Temple's inequality for a three-term power-law potential in three dimensions

(a) A particle in three dimensions has H = −∇² + V with V = r²/10 − 4/r + 2/r² (ħ²/2m = 1). E₀ is its lowest energy. Enclose E₀ from the mean and variance of H in simple states, with a proved bound on the next level.
(b) A particle in three dimensions has H = −∇² + V with V = r²/10 − 4/r + 4/r² (ħ²/2m = 1). E₀ is its lowest energy with angular momentum ℓ = 1. The rest is as in (a).
(c) A particle in three dimensions has H = −∇² + V with V = r²/10 − 4/r + 6/r² (ħ²/2m = 1). E₀ is its lowest energy with angular momentum ℓ = 2. The rest is as in (a).

Bounds are rounded outwards (lower ones down, upper ones up), ρ is rounded down, and energy variances are rounded up. Gaps and percentages come from the rounded numbers as printed.

(a) The ground state has no node, so work among radial states. Here ∇²ψ = ψ″ + 2ψ′/r, with weight r².

Let E₁ be the next level in this sector. The Kratzer potential V₀ = 2/r² − 8/r has levels eₙ = −16/(n + 2)². Since
  r(V − V₀ − 11/5) = r³/10 − 11r/5 + 4 = (r − 8/3)²(r/10 + 119/240) + (3/80)(r − 32/9)² ≥ 0
min–max gives E₁ ≥ −16/9 + 11/5 = 19/45.

If E₁ ≥ ρ, then (H − E₀)(H − ρ) ≥ 0, so a state of mean energy η < ρ and variance σ² gives Temple's bounds η − σ²/(ρ − η) ≤ E₀ ≤ η. Take ρ = 2/5.

For ψ = φ = r e^(−5r/4), (H + 25/16)ψ = (r²/10 + 1/r)φ. Averaging over the normalized φ², ⟨rⁿ⁺¹⟩/⟨rⁿ⟩ = 2(n + 5)/5, so ⟨1/r²⟩ = 25/48, ⟨1/r⟩ = 5/8, ⟨r⟩ = 2, ⟨r²⟩ = 24/5 and ⟨r⁴⟩ = 5376/125. Then
  (ψ, (H + 25/16)ψ) = ⟨r²/10 + 1/r⟩ = 12/25 + 5/8 = 221/200
  ‖(H + 25/16)ψ‖² = ⟨r⁴/100 + r/5 + 1/r²⟩ = 1344/3125 + 2/5 + 25/48 = 202637/150000
so η = −25/16 + 221/200 = −183/400 and σ² = 202637/150000 − (221/200)² < 0.13. Thus E₀ ≥ −183/400 − 0.13/(2/5 + 183/400) > −0.610.

So −0.610 ≤ E₀ ≤ −0.457, a gap of 11% of the zero-point energy (1.41). Numerically (uncertified) E₀ ≈ −0.4974. On the same scale the lower bound misses it by 8.0%, and the upper by 2.9%. With the numerical E₁ ≈ 1.146 for ρ, this state would give about −0.5386 (uncertified).

(b) Writing ψ = rYf(r), with Y a spherical harmonic, makes f a radial function in 5 dimensions, with ∇²f = f″ + 4f′/r and weight r⁴.

The isotonic potential V₀ = 25r²/256 − 1295/(4096r²) has levels eₙ = (5/16)(4n + 153/32). Since
  r²(V − V₀ + 157/160) = 3r⁴/1280 + 157r²/160 − 4r + 17679/4096 = (r − 2)²(3r²/1280 + 3r/320 + 323/320) + 5707/20480 ≥ 0
min–max gives E₁ ≥ 1405/512 − 157/160 = 4513/2560.

Take ρ = 7/4.

For f = φ = r e^(−7r/6), (H + 49/36)f = (r²/10 + 3/r)φ. Averaging over the normalized φ², ⟨rⁿ⁺¹⟩/⟨rⁿ⟩ = 3(n + 7)/7, so ⟨1/r²⟩ = 49/270, ⟨1/r⟩ = 7/18, ⟨r⟩ = 3, ⟨r²⟩ = 72/7 and ⟨r⁴⟩ = 58320/343. Then
  (f, (H + 49/36)f) = ⟨r²/10 + 3/r⟩ = 36/35 + 7/6 = 461/210
  ‖(H + 49/36)f‖² = ⟨r⁴/100 + 3r/5 + 9/r²⟩ = 2916/1715 + 9/5 + 49/30 = 10565/2058
so η = −49/36 + 461/210 = 1051/1260 and σ² = 10565/2058 − (461/210)² < 0.315. Thus E₀ ≥ 1051/1260 − 0.315/(7/4 − 1051/1260) = 17819/36351 > 0.49.

So 0.49 ≤ E₀ ≤ 0.84, a gap of 25% of the height above the bottom of the well (1.40). Numerically (uncertified) E₀ ≈ 0.715. On the same scale the lower bound misses it by 16%, and the upper by 8.9%. With the numerical E₁ ≈ 2.132 for ρ, this state would give about 0.591 (uncertified).

(c) Writing ψ = r²Yf(r), with Y a spherical harmonic, makes f a radial function in 7 dimensions, with ∇²f = f″ + 6f′/r and weight r⁶.

The isotonic potential V₀ = 25r²/256 + 1209/(6400r²) has levels eₙ = (5/16)(4n + 283/40). Since
  r²(V − V₀ + 11/16) = 3r⁴/1280 + 11r²/16 − 4r + 37191/6400 = (r − 8/3)²(3r²/1280 + r/80 + 27/40) + (1/16)(r − 4)² + r/90 + 71/6400 ≥ 0
min–max gives E₁ ≥ 443/128 − 11/16 = 355/128.

Take ρ = 11/4.

For f = φ = r³ e^(−2r), (H + 4)f = (r²/10 + 20/r − 18/r²)φ. Averaging over the normalized φ², ⟨rⁿ⁺¹⟩/⟨rⁿ⟩ = (n + 13)/4, so ⟨1/r⁴⟩ = 32/1485, ⟨1/r³⟩ = 8/165, ⟨1/r²⟩ = 4/33, ⟨1/r⟩ = 1/3, ⟨r⟩ = 13/4, ⟨r²⟩ = 91/8 and ⟨r⁴⟩ = 1365/8. Then
  (f, (H + 4)f) = ⟨r²/10 + 20/r − 18/r²⟩ = 91/80 + 20/3 − 24/11 = 14843/2640
  ‖(H + 4)f‖² = ⟨r⁴/100 + 4r − 18/5 + 400/r² − 720/r³ + 324/r⁴⟩ = 273/160 + 13 − 18/5 + 1600/33 − 384/11 + 384/55 = 33437/1056
so η = −4 + 14843/2640 = 4283/2640 and σ² = 33437/1056 − (14843/2640)² < 0.0531. Thus E₀ ≥ 4283/2640 − 0.0531/(11/4 − 4283/2640) > 1.575.

So 1.575 ≤ E₀ ≤ 1.623, a gap of 2.8% of the height above the bottom of the well (1.71). Numerically (uncertified) E₀ ≈ 1.6107. On the same scale the lower bound misses it by 2.1%, and the upper by 0.72%. With the numerical E₁ ≈ 2.962 for ρ, this state would give about 1.5827 (uncertified).